Where Temple's bound loses for ¹Σ⁺, ³Σ⁺ and ³Π in two electrons on three charges 3/4 (line with spacings R and 3R/2, R = 2 bohr)

Two electrons move in the continuum around fixed point charges: X(1), X(2) and X(3) lie on a line in that order, with spacings R and 3R/2, where R = 2. In atomic units Ĥ = h₁ + h₂ + 1/r₁₂, with h = −∇²/2 − (3/4)/r_X(1) − (3/4)/r_X(2) − (3/4)/r_X(3). Energies omit the Coulomb energy among the centres, (9/16)/2 + (9/16)/3 + (9/16)/5 ≈ 0.581. The point group is C∞v, of whose rotations about the z axis only multiples of 45° are used to sort the states. In each of the sectors ¹Σ⁺ (totally symmetric), ³Σ⁺ and ³Π (transforming like x), the levels are E₀ ≤ E₁ ≤ …, with each multiplet counted once. How is a trial function's residual spread over kinetic energy, and what does weighting it gain?

Bounds are rounded outwards (lower ones and ρ down, upper ones up), and gaps and percentages come from the printed numbers. Gaps, w and w·m are rounded up, and shares of ‖r‖² down.

Certified lower bounds on the levels of h include −0.9118 (1σ), −0.6665 (2σ), −0.4538 (3σ), −0.4267 (1π), −0.3303 (4σ), −0.2822 (2π) and −0.2176 (3π). Their sums bound the levels of Ĥ, as the repulsion is positive. Bazley's projection, 1/r₁₂ ≥ (Q r₁₂ Q)⁻¹ with Q spanned by the pairs of 43 orbitals, restores part of it:

sector | some low configurations without repulsion | Bazley's E₀ ≥ | Bazley's E₁ ≥
¹Σ⁺ | (1σ)² −1.8236, 1σ 2σ −1.5783, 1σ 3σ −1.3656 | −1.3975 | −1.2160
³Σ⁺ | 1σ 2σ −1.5783, 1σ 3σ −1.3656, 1σ 4σ −1.2421 | −1.3162 | −1.0950
³Π | 1σ 1π −1.3385, 1σ 2π −1.1940, 1σ 3π −1.1294 | −1.0857 | −1.0328

For a normalized ψ of K symmetrized correlated Gaussians, λ = ⟨Ĥ⟩ is an upper bound and r = (Ĥ − λ)ψ is the residual. If λ < ρ ≤ E₁, then (Ĥ − E₀)(Ĥ − ρ) ≥ 0, which gives Temple's E₀ ≥ λ − ‖r‖²/(ρ − λ). Even with half its kinetic energy, h is certified to stay above −1.27. So with T the electrons' kinetic energy and any s > 0, Ĥ + c ≥ (T + s)/2 for c = 2.54 + s/2. Dividing the product by Ĥ + c discounts the residual's short wavelengths, and gives the weighted bound E₀ ≥ λ − μ(ρ + c)/(ρ − λ) for a certified μ ≥ 2⟨r|(T + s)⁻¹|r⟩. Both norms are rounded up far enough to cover the rounding of λ.

Both norms come from m(t) = ⟨r|exp(−tT)|r⟩, in which kinetic energies above about 1/t are damped: ‖r‖² = m(0), and μ must be at least 2∫exp(−st)m(t)dt over t > 0. That integrand is convex, so trapezoids overestimate it, and any μ ≥ Σ w·m will do. The weight w is exp(−st) times the lengths of the intervals beside t, with 2/s for the unbounded one. Each sector's first table has m for several bases, and that sum for the largest, all rounded up. Its second compares some smaller bases' gaps with their error, estimated by the height δ of their λ above the best one.

¹Σ⁺ has ρ = −1.216, s = 0.5 and c = 2.79:

t | m, K = 16 | m, K = 64 | m, K = 256 | w | w·m
0 | 0.133 | 0.0320 | 0.00415 | 2.00×10⁻⁵ | 8.30×10⁻⁸
2×10⁻⁵ | not computed | not computed | 0.000584 | 0.000100 | 5.84×10⁻⁸
0.0001 | not computed | not computed | 0.000224 | 0.000480 | 1.08×10⁻⁷
0.0005 | not computed | 0.00746 | 7.41×10⁻⁵ | 0.00190 | 1.41×10⁻⁷
0.002 | 0.0722 | 0.00282 | 2.56×10⁻⁵ | 0.00950 | 2.44×10⁻⁷
0.01 | 0.0335 | 0.000902 | 7.54×10⁻⁶ | 0.0478 | 3.61×10⁻⁷
0.05 | 0.00973 | 0.000252 | 2.10×10⁻⁶ | 0.186 | 3.91×10⁻⁷
0.2 | 0.00299 | 6.00×10⁻⁵ | 4.73×10⁻⁷ | 0.860 | 4.07×10⁻⁷
1 | 0.000373 | 6.03×10⁻⁶ | 3.91×10⁻⁸ | 2.92 | 1.15×10⁻⁷

The sum is at most 1.91×10⁻⁶. With μ = 1.91×10⁻⁶ and λ = −1.3896382 the gap is 1.91×10⁻⁶·1.574/0.1736382 ≤ 0.0000174, against Temple's 0.00415/0.1736382 ≤ 0.0240. So E₀ ∈ [−1.3896556, −1.3896382].

K | λ | δ | ‖r‖² | μ | Temple gap/δ | weighted gap/δ
1 | −1.279 | 0.111 | 0.299 | 0.171 | 43 | 38
2 | −1.312 | 0.0776 | 0.297 | 0.138 | 40 | 29
4 | −1.353 | 0.0366 | 0.268 | 0.0674 | 53 | 21
8 | −1.376 | 0.0136 | 0.210 | 0.0272 | 97 | 20
16 | −1.3860 | 0.00364 | 0.133 | 0.00804 | 215 | 20

³Σ⁺ has ρ = −1.095, s = 0.5 and c = 2.79:

t | m, K = 16 | m, K = 64 | m, K = 256 | w | w·m
0 | 0.117 | 0.0224 | 0.00427 | 2.00×10⁻⁵ | 8.54×10⁻⁸
2×10⁻⁵ | not computed | not computed | 0.000460 | 0.000100 | 4.60×10⁻⁸
0.0001 | not computed | not computed | 0.000158 | 0.000480 | 7.59×10⁻⁸
0.0005 | not computed | 0.00324 | 4.67×10⁻⁵ | 0.00190 | 8.88×10⁻⁸
0.002 | 0.0534 | 0.00152 | 1.62×10⁻⁵ | 0.00950 | 1.54×10⁻⁷
0.01 | 0.0210 | 0.000547 | 5.08×10⁻⁶ | 0.0478 | 2.43×10⁻⁷
0.05 | 0.00635 | 0.000163 | 1.54×10⁻⁶ | 0.186 | 2.87×10⁻⁷
0.2 | 0.00176 | 4.43×10⁻⁵ | 3.49×10⁻⁷ | 0.860 | 3.01×10⁻⁷
1 | 0.000208 | 3.84×10⁻⁶ | 3.03×10⁻⁸ | 2.92 | 8.85×10⁻⁸

The sum is at most 1.37×10⁻⁶. With μ = 1.38×10⁻⁶ and λ = −1.3140921 the gap is 1.38×10⁻⁶·1.695/0.2190921 ≤ 0.0000107, against Temple's 0.00427/0.2190921 ≤ 0.0195. So E₀ ∈ [−1.3141028, −1.3140921].

K | λ | δ | ‖r‖² | μ | Temple gap/δ | weighted gap/δ
1 | −1.213 | 0.101 | 0.297 | 0.153 | 25 | 22
2 | −1.244 | 0.0701 | 0.287 | 0.112 | 27 | 18
4 | −1.287 | 0.0271 | 0.257 | 0.0457 | 49 | 15
16 | −1.3117 | 0.00239 | 0.117 | 0.00506 | 226 | 17
32 | −1.31366 | 0.000432 | 0.0582 | 0.00107 | 616 | 19

³Π has ρ = −1.033, s = 0.5 and c = 2.79 (its Gaussians also reach ³Φ, which Bazley's bound puts above −1.0328):

t | m, K = 16 | m, K = 64 | m, K = 256 | w | w·m
0 | 0.0655 | 0.0164 | 0.00343 | 0.000100 | 3.43×10⁻⁷
0.0001 | not computed | not computed | 0.000313 | 0.000500 | 1.57×10⁻⁷
0.0005 | not computed | 0.00338 | 0.000126 | 0.00190 | 2.40×10⁻⁷
0.002 | 0.0308 | 0.00143 | 5.51×10⁻⁵ | 0.00950 | 5.24×10⁻⁷
0.01 | 0.0129 | 0.000491 | 2.12×10⁻⁵ | 0.0478 | 1.02×10⁻⁶
0.05 | 0.00385 | 0.000179 | 7.81×10⁻⁶ | 0.186 | 1.46×10⁻⁶
0.2 | 0.00129 | 5.65×10⁻⁵ | 2.43×10⁻⁶ | 0.860 | 2.09×10⁻⁶
1 | 0.000194 | 7.12×10⁻⁶ | 3.04×10⁻⁷ | 2.92 | 8.88×10⁻⁷

The sum is at most 6.73×10⁻⁶. With μ = 6.73×10⁻⁶ and λ = −1.083942 the gap is 6.73×10⁻⁶·1.757/0.050942 ≤ 0.000233, against Temple's 0.00343/0.050942 ≤ 0.0674. So E₀ ∈ [−1.084175, −1.083942].

K | λ | δ | ‖r‖² | μ | Temple gap/δ | weighted gap/δ
4 | −1.066 | 0.0179 | 0.141 | 0.0278 | 239 | 83
8 | −1.0773 | 0.00664 | 0.0944 | 0.0104 | 321 | 62
16 | −1.0822 | 0.00174 | 0.0655 | 0.00344 | 765 | 71

At most 2.72 m(t) of ‖r‖² can lie at kinetic energies T < 1/t, so the rest lies higher. That share is shown for the largest basis, using a lower bound on its ‖r‖². The table also gives the factors by which the error and the two norms fall as K grows, and the enclosure's width relative to the ionization energy (the ion's ground energy, from a separate trial function, less this level's upper bound: −0.911 + 1.389 = 0.478 for ¹Σ⁺, −0.911 + 1.314 = 0.403 for ³Σ⁺, −0.911 + 1.083 = 0.172 for ³Π).

sector | share of ‖r‖² | K | δ falls by | μ by | ‖r‖² by | width | seconds for the largest basis
¹Σ⁺ | 1 − 2.72·0.000224/0.00414 ≥ 85% at T > 10000 | 4 → 16 | 10 | 8.4 | 2.0 | 0.0036% | 36
³Σ⁺ | 1 − 2.72·0.000460/0.00426 ≥ 70% at T > 50000 | 4 → 32 | 63 | 43 | 4.4 | 0.0027% | 38
³Π | 1 − 2.72·0.000313/0.00341 ≥ 75% at T > 10000 | 4 → 16 | 10 | 8.1 | 2.2 | 0.14% | 65